Gap of an XYZ ferromagnet at its factorizing field on the breathing pyrochlore lattice

Spins ½ sit on the breathing pyrochlore lattice (each site has 3 up-tetrahedron bonds and 3 down-tetrahedron bonds). H sums a term h over the bonds: P + (1/2)Q on up-tetrahedron bonds and P + Q on down-tetrahedron bonds, where P projects on |↑↑⟩ − 2|↓↓⟩ and Q on the singlet. Bound the least nonzero level Δ in the limit of large tori.

All bounds are rounded outwards (lower ones down, upper ones up). The percentage width comes from the printed bounds.

In Pauli matrices, h = 3/8 − (13/40)XX′ + (3/40)YY′ + (1/8)ZZ′ − (3/20)(Z + Z′) on up-tetrahedron bonds and h = 1/2 − (9/20)XX′ − (1/20)YY′ − (3/20)(Z + Z′) on down-tetrahedron bonds. The two uniform products of |↑⟩ ± (√2/2)|↓⟩ have zero energy, and overlap by 1/3 per site.

Upper bounds. Call one ground state's spin 0 and the orthogonal spin 1. Then h on up-tetrahedron bonds gives 01 the energy 13/20 and 11 the energy 1/5, with amplitude 3/20 for 01 ↔ 10 and −√2/5 for 01 ↔ 11; h on down-tetrahedron bonds gives 01 the energy 9/10 and 11 the energy 1/5, with amplitude −1/10 for 01 ↔ 10 and −√2/5 for 01 ↔ 11. Waves of a few flips become orthogonal to both ground states on large tori. One flip spread evenly over all sites costs 3 × 4/5 + 3 × 4/5 = 24/5. The normalized uniform waves of one flip, two on up-tetrahedron bonds and two on down-tetrahedron bonds have the matrix [[24/5,−2√3/5,−2√3/5], [−2√3/5,44/5,0], [−2√3/5,0,73/10]], whose lowest level gives Δ ≤ 4.52. The best one-flip Bloch wave found gives Δ ≤ 4.21. Bloch waves of all configurations within 1, 2 moves of one flip (16, 96 per cell, 0.08 s) give 4.02, 3.99, and 92.9% of the best one's weight is on single flips. Allowing up to 4 moves gains nothing in the first 3 digits.

Lower bounds come from H² ≥ γH. In H², products of disjoint bonds are ≥ 0, and adjacent ones obey {h,h′} ≥ −c(h + h′), with c set by the worse parity sector of three spins:
down-tetrahedron then down-tetrahedron, on ↑↑↑, ↓↓↑, ↓↑↓, ↑↓↓: h + h′ = [[4,−4,0,−4], [−4,13,−5,0], [0,−5,10,−5], [−4,0,−5,13]]/10, {h,h′} = [[8,−28,40,−28], [−28,80,−65,41], [40,−65,50,−65], [−28,41,−65,80]]/100, c = 3/10
down-tetrahedron then up-tetrahedron, on ↑↑↑, ↓↓↑, ↓↑↓, ↑↓↓: h + h′ = [[8,−8,0,−8], [−8,21,−5,0], [0,−5,15,−10], [−8,0,−10,26]]/20, {h,h′} = [[16,−36,60,−56], [−36,80,−65,57], [60,−65,50,−105], [−56,57,−105,160]]/200, c = 0.2919 ≤ 0.292
up-tetrahedron then up-tetrahedron, on ↓↑↑, ↑↓↑, ↑↑↓, ↓↓↓: h + h′ = [[9,−5,0,−8], [−5,10,−5,0], [0,−5,9,−8], [−8,0,−8,32]]/20, {h,h′} = [[40,−45,89,−168], [−45,50,−45,80], [89,−45,40,−168], [−168,80,−168,512]]/400, c = 49/180
Also (1/2)h ≤ h² ≤ h on up-tetrahedron bonds and h² = h on down-tetrahedron bonds. So the weakest bonds, the up-tetrahedron ones, are left with γ = 1/2 − 4 × 49/180 − 6 × 0.292 ≈ −2.3, which proves nothing.

Knabe's argument squares the star of bonds at each site, which counts each adjacent pair once and each h² twice. The star of 6 has gap ≥ 0.609. Then each bond is left with γ = 0.609 + 0.609 − 1, and Δ ≥ 0.218.
The triangles of bonds have gap 19/20 or 7/5. Square each instead, correct the count of h², and pay c for the adjacent pairs left over. Then the weakest bonds, the up-tetrahedron ones, are left with γ = 2 × 0.95 − 1 − 6 × 0.292 ≈ −0.85, which proves nothing.

A semidefinite program instead splits H² − γH, sharing out its nearby products and each P and Q among clusters so that every cluster's operator is ≥ 0:
clusters added | shapes so far | unknown weights | Δ ≥ | seconds
three connected sites | 3 | 8 | 0.0845 | 0.03
a site with its neighbours and all their mutual bonds | 4 | 28 | 1.36 | 0.2
loops of 3 and 6 sites | 5 | 36 | 1.57 | 0.2
all connected sets of 4 | 13 | 88 | 1.57 | 0.3
all connected sets of 5 | 29 | 316 | 2.19 | 1
two loops with a common bond, up to 7 sites | 31 | 368 | 3.05 | 2
Without the products of disjoint bonds, the last row would give 1.22.

So 3.05 ≤ Δ ≤ 3.99, a width of 24% of the upper bound.